Spin conditions in density-matrix bounds: H₃S⁺ with S–H at 1.6 Å, (8e, 7o)

The model geometry is C3v, with these bond lengths in Å: each S–H 1.36. Angle: H1–S–H2 95°. From there S–H1, S–H2 and S–H3 are set to 1.6 Å, the pieces moving rigidly. H is the Coulomb Hamiltonian of 8 electrons in the 7 natural orbitals of a CASSCF/def2-SVP solution, averaged equally over ³A′ and ¹A′, with 5 inner orbitals (4 a′, 1 a″) kept full. This finite model is defined by its integrals in double precision, and its lower bounds say nothing about the continuum.

Orbitals (Cs labels; main atomic weights):
1 (a′): mainly s; S 3s 84%
2 (a′): σ(S–H2, S–H3); S 3p 65%, H2/H3 1s 29%
3 (a″): σ(S–H2, S–H3); S 3p 59%, H2/H3 1s 39%
4 (a′): σ(S–H1); S 3p 69%, H1 1s 24%
5 (a′): σ*(S–H1); H1 1s 58%, S 3p 35%
6 (a″): σ*(S–H2, S–H3); H2/H3 1s 58%, S 3p 40%
7 (a′): σ*(S–H2, S–H3); H2/H3 1s 58%, S 3p 26%

The determinant Φ with occupations |2221100⟩ and unpaired spins up lies at −398.5498 hartree. E is H's lowest triplet eigenvalue, in millihartree (mEh) from there, and −E will be called the correlation energy. How much does each way of imposing the spin tighten the lower bound, and can the bounds order the triplet and the singlet of this H?

Energy bounds are rounded outwards (lower ones down, upper ones up), unless marked ≈. The gaps and percentages that follow come from the printed numbers.

⟨H⟩ is linear in the one- and two-electron density matrices (the moments), so its minimum under conditions that every state obeys is a lower bound, here certified in interval arithmetic. The minimizing moments are called the optimum. With annihilators a, occupations n = a†a and their total N, ⟨B†B⟩ ≥ 0 for any linear combination B of monomials aa (D), a†a† (Q) or a†a (G). For aaa (T1) or a†aa (T2), the three-electron terms cancel in ⟨B†B + BB†⟩ ≥ 0. T2′ is ⟨B†B + CC†⟩ ≥ 0, where C is of type a†aa and B adds single annihilators to it.

Full CI (290 ³A′ functions) gives a state Ψ with the leading weights |2221100⟩ 0.931, |2111111⟩ 0.017, |2201120⟩ 0.011, |2121101⟩ 0.0054, |2021102⟩ 0.0049, |2211110⟩ 0.0039 and occupations 1.988, 1.952, 1.945, 1.005, 1.002, 0.057, 0.053. Ψ proves E ≤ −60.818 and is numerically exact, so a lower bound's gap to that is its own slack. The lowest singlet (¹A′, led by |2222000⟩ 0.922, |2112011⟩ 0.016) is at most −300.358, the lowest quintet (⁵A′, led by |2211110⟩ 0.577, |2121101⟩ 0.376) is at most 225.8 and the lowest septet (⁷A′, led by |2111111⟩ 0.985, |1211111⟩ 0.011) is at most 503.1.

With only ⟨X(N − 8)⟩ = 0, for X = 1 or a†a, every spin is admitted, so the singlet caps the bound at −300.358. ⟨X(S_z − 1)⟩ = 0 admits every S ≥ 1. ⟨S²⟩ = 2 on spin-averaged moments admits mixtures, such as 5/6 singlet and 1/6 septet (5/6×0 + 1/6×12 = 2). Those trial states give 5/6×(−300.358) + 1/6×503.1 ≈ −166.4, which is below E and caps that bound. One can also fix ⟨S²⟩ together with any S_z of the triplet. In the top component, S_z = 1, which is Ψ's and has 5 ↑ and 3 ↓ electrons, ⟨S₋S₊⟩ = 2 − 1×2 = 0, so ⟨XS₊⟩ = 0 as well.

Lower bounds on E, with gaps over the correlation energy (– was not run):
imposed | moments | DQG | DQG+T1 | DQG+T1+T2′ | seconds | ⟨S²⟩ at DQG
no spin | 365 | −309 (408%) | −304 (400%) | −301 (395%) | 0.3/0.7/3.4 | 0.02
S², averaged | 365 | −199.8 (229%) | −172.7 (184%) | −167.8 (176%) | 0.3/0.6/3.7 | 2.00
S_z = 1 alone | 923 | −68.85 (13%) | −63.62 (4.6%) | – | 1.6/2.9 | 2.01
S², S_z = 0 | 923 | −199.7 (228%) | −172.6 (184%) | – | 1.3/2.1 | 2.00
S², S_z = 1, S₊ | 923 | −68.61 (13%) | −63.57 (4.5%) | −60.964 (0.24%) | 1.1/2.1/15 | 2.00

The top component closes 94% of the averaged DQG gap. In a true triplet, the projection theorem gives that component's n↑, n↓ = n/2 ± 1/2 ⟨s·S⟩ for an orbital with occupation n and spin s. At the DQG optima (uncertified):
orbital | n↑, n↓ in Ψ | top component | averaged n | averaged ⟨s·S⟩ | implied n↑, n↓
1 | 0.998, 0.990 | 0.995, 0.983 | 1.981 | 0.008 | 0.995, 0.987
2 | 0.980, 0.971 | 0.978, 0.954 | 1.790 | 0.328 | 1.059, 0.731
3 | 0.974, 0.971 | 0.972, 0.958 | 1.791 | 0.317 | 1.054, 0.737
4 | 0.995, 0.009 | 0.994, 0.040 | 1.787 | 0.354 | 1.071, 0.717
5 | 0.991, 0.011 | 0.968, 0.013 | 0.225 | 0.343 | 0.284, −0.059
6 | 0.030, 0.026 | 0.052, 0.029 | 0.217 | 0.327 | 0.272, −0.055
7 | 0.031, 0.021 | 0.040, 0.022 | 0.210 | 0.322 | 0.266, −0.056
No triplet has n₂↑ = 1.059, n₃↑ = 1.054, n₄↑ = 1.071, n₅↓ = −0.059, n₆↓ = −0.055 or n₇↓ = −0.056.

With S_z = 1 alone, the DQG optimum breaks ⟨XS₊⟩ = 0 for X = a†₅↓a₅↑.
term of XS₊ | Ψ | that optimum
a†₁↑a†₅↓a₅↑a₁↓ | 0.000 | 0.000
a†₂↑a†₅↓a₅↑a₂↓ | −0.001 | −0.002
a†₃↑a†₅↓a₅↑a₃↓ | −0.001 | −0.001
a†₄↑a†₅↓a₅↑a₄↓ | 0.002 | 0.004
n₅↓ − n₅↑n₅↓ | 0.002 | 0.006
a†₅↓a†₆↑a₆↓a₅↑ | −0.001 | 0.000
a†₅↓a†₇↑a₇↓a₅↑ | −0.001 | −0.002
sum | 0.000 | 0.005

Even in the top component, the DQG optimum violates T1, for example on orbitals 2, 3 [σ(S–H2, S–H3)] and 7 [σ*(S–H2, S–H3)]. Take B₁ = a₃↓a₂↓a₂↑ and B₂ = a₇↑a₃↓a₂↓ (braces are anticommutators).
rounded mean of | Ψ | DQG
{B₁†, B₁} = n₂↑n₂↓n₃↓ + (1−n₂↑)(1−n₂↓)(1−n₃↓) = 1 − n₂↑ − n₂↓ − n₃↓ + n₂↑n₂↓ + n₂↑n₃↓ + n₂↓n₃↓ | 0.9417 | 0.9226
{B₂†, B₂} = n₂↓n₃↓n₇↑ + (1−n₂↓)(1−n₃↓)(1−n₇↑) | 0.0065 | 0.0004
{B₁†, B₂} = [n₂↓n₃↓ − (1−n₂↓)(1−n₃↓)]a†₂↑a₇↑ = −(1 − n₂↓ − n₃↓)a†₂↑a₇↑ | 0.0395 | 0.0459
In the last column the cross term's size exceeds the Cauchy–Schwarz limit √(0.9226×0.0004) = 0.0192. For B = B₁ − 13B₂, ⟨B†B + BB†⟩ = 0.9226 + 169×0.0004 − 26×0.0459 = −0.2032, against 1.0132 in Ψ. Alone, this 2×2 block gains next to nothing.

There too, the DQG optimum violates T2, for example on orbitals 2, 3 [σ(S–H2, S–H3)], 4 [σ(S–H1)] and 6 [σ*(S–H2, S–H3)]. Take B₁ = a†₄↓a₆↑a₃↑ and B₂ = a†₂↓a₆↑a₃↑.
rounded mean of | Ψ | DQG
{B₁†, B₁} = n₃↑(1−n₄↓)n₆↑ + (1−n₃↑)n₄↓(1−n₆↑) = n₄↓ − n₃↑n₄↓ + n₃↑n₆↑ − n₄↓n₆↑ | 0.0103 | 0.0095
{B₂†, B₂} = (1−n₂↓)n₃↑n₆↑ + n₂↓(1−n₃↑)(1−n₆↑) | 0.0076 | 0.0058
{B₁†, B₂} = −[n₃↑n₆↑ − (1−n₃↑)(1−n₆↑)]a†₂↓a₄↓ = (1 − n₃↑ − n₆↑)a†₂↓a₄↓ | −0.0002 | −0.0091
In the last column the cross term's size exceeds the Cauchy–Schwarz limit √(0.0095×0.0058) = 0.0074. For B = B₁ + B₂, ⟨B†B + BB†⟩ = 0.0095 + 0.0058 − 2×0.0091 = −0.0029, against 0.0175 in Ψ. Alone, this 2×2 block gains next to nothing.

With averaged moments, the DQG optimum violates T1, for example on orbitals 3 [σ(S–H2, S–H3)] and 6, 7 [σ*(S–H2, S–H3)]. Take B₁ = a₇↓a₇↑a₃↑ and B₂ = a₆↓a₆↑a₃↑.
rounded mean of | averaged Ψ | DQG
{B₁†, B₁} = n₃↑n₇↑n₇↓ + (1−n₃↑)(1−n₇↑)(1−n₇↓) = 1 − n₃↑ − n₇↑ − n₇↓ + n₃↑n₇↑ + n₃↑n₇↓ + n₇↑n₇↓ | 0.020 | 0.005
{B₂†, B₂} = n₃↑n₆↑n₆↓ + (1−n₃↑)(1−n₆↑)(1−n₆↓) | 0.008 | 0.001
{B₁†, B₂} = [n₃↑ + (1−n₃↑)]a†₇↑a†₇↓a₆↓a₆↑ = a†₇↑a†₇↓a₆↓a₆↑ | 0.010 | 0.019
In the last column the cross term's size exceeds the Cauchy–Schwarz limit √(0.005×0.001) = 0.002. For B = B₁ − B₂, ⟨B†B + BB†⟩ = 0.005 + 0.001 − 2×0.019 = −0.032, against 0.008 in the averaged Ψ.

The singlet is bounded with averaged moments and ⟨S²⟩ = 0. With the top component's bounds and the two trial energies, that encloses its height above the triplet.
conditions | singlet ≥ | at least | at most
DQG | −307.80 | −307.80 − (−60.818) = −246.982 | −300.358 − (−68.61) = −231.748
DQG+T1 | −303.07 | −303.07 − (−60.818) = −242.252 | −300.358 − (−63.57) = −236.788
DQG+T1+T2′ | −300.476 | −300.476 − (−60.818) = −239.658 | −300.358 − (−60.964) = −239.394
DQG proves that the singlet is the lower of the two in these orbitals, and the last rung pins the splitting to a width of 0.264, or 0.11% of the trial energies' difference.